Bottom of the lowest band, from local energies, in a body-centred cubic lattice with space group I4₁32

A particle in the infinite continuum has H = −∇² + V, where

V = 1.5 C₁
C₁ = sin(x + y) + sin(x − y) + cyclic

Lengths are in units of a/2π and energies of (2πħ/a)²/2m, for a cube of side a. Reciprocal vectors G = (h, j, l) have integer entries with h + j + l even, and |G|² = h² + j² + l². Bound the least energy E₀, which is measured from V's mean. “+ cyclic” adds the two images, under x → y → z → x, of all the terms before it in its sum.

Bounds are rounded outwards (lower ones down, upper ones up). Percentages come from the printed numbers.

Term by term V ≥ −(1.5×6) = −9, and subdividing the cell proves V ≥ v = −4.51. To improve on E₀ ≥ −4.51, write H = (∇ + ∇S)†·(∇ + ∇S) + ε, with S real and periodic. Here ε = V + ∇²S − |∇S|² is the local energy of exp(−S). The first term is nonnegative and annihilates exp(−S), so min ε ≤ E₀ ≤ max ε (Barta).

Build S from C₁. Each symmetrized wave C below has −∇²C = tC, so its coefficient in ∇Cᵢ·∇Cⱼ is that in CᵢCⱼ times (tᵢ + tⱼ − t)/2.

wave | t | size at most
C₁ | 2 | 6
C₂ = sin 2x cos y sin z + cyclic | 6 | 3
C₃ = cos(2x + 2y) + cos(2x − 2y) + cyclic | 8 | 6

C₁² = 3 + 4 C₂ − (1/2) C₃, so |∇C₁|² = 6 − 4 C₂ + C₃

For S = s₁C₁, ε has mean −6 s₁², and its terms include C₁ times 1.5 − 2 s₁.

The coefficient 0.75 would make ∇²S cancel V. Tuned for a term-by-term estimate, S = 0.25 C₁ gives
ε = −0.375 + C₁ + 0.25 C₂ − 0.0625 C₃.
The waves add up to at most 7.125 in size, so E₀ ≥ −7.50, which is no better than v.

Tuned for the true minimum, S = 0.37 C₁ gives
ε = −0.8214 + 0.76 C₁ + 0.5476 C₂ − 0.1369 C₃.
Subdivision proves −2.44 ≤ ε ≤ 2.3 everywhere.

Since min ε is concave in S, it can be maximized numerically, and then proved by subdivision. The listed waves join S in order of their terms' sizes in the last ε above. The shortfall is measured from the upper end of −2.0081 ≤ E₀ ≤ −2.0080, which Ritz's method and a Schur complement give in 755 fully symmetric functions (the ground state is positive, so it has that symmetry).

waves in S | rounded coefficient of C₁ | E₀ ≥ | relative shortfall | time
C₁ | 0.36 | −2.434 | 21% | 0.1 s
+ C₂, C₃ | 0.48 | −2.083 | 3.7% | 0.5 s
+ 3 more from the previous row's ε | 0.51 | −2.036 | 1.4% | 0.6 s

Add one wave to C₁ and optimize again. C₂ with a rounded coefficient of −0.062 gives E₀ ≥ −2.341 (removing 22% of the shortfall) and C₃ with −0.0079 gives −2.178 (60%).

Second-order perturbation theory gives −1.5²×3/2 ≈ −3.375, which is provably too low, by about 68% of |E₀|.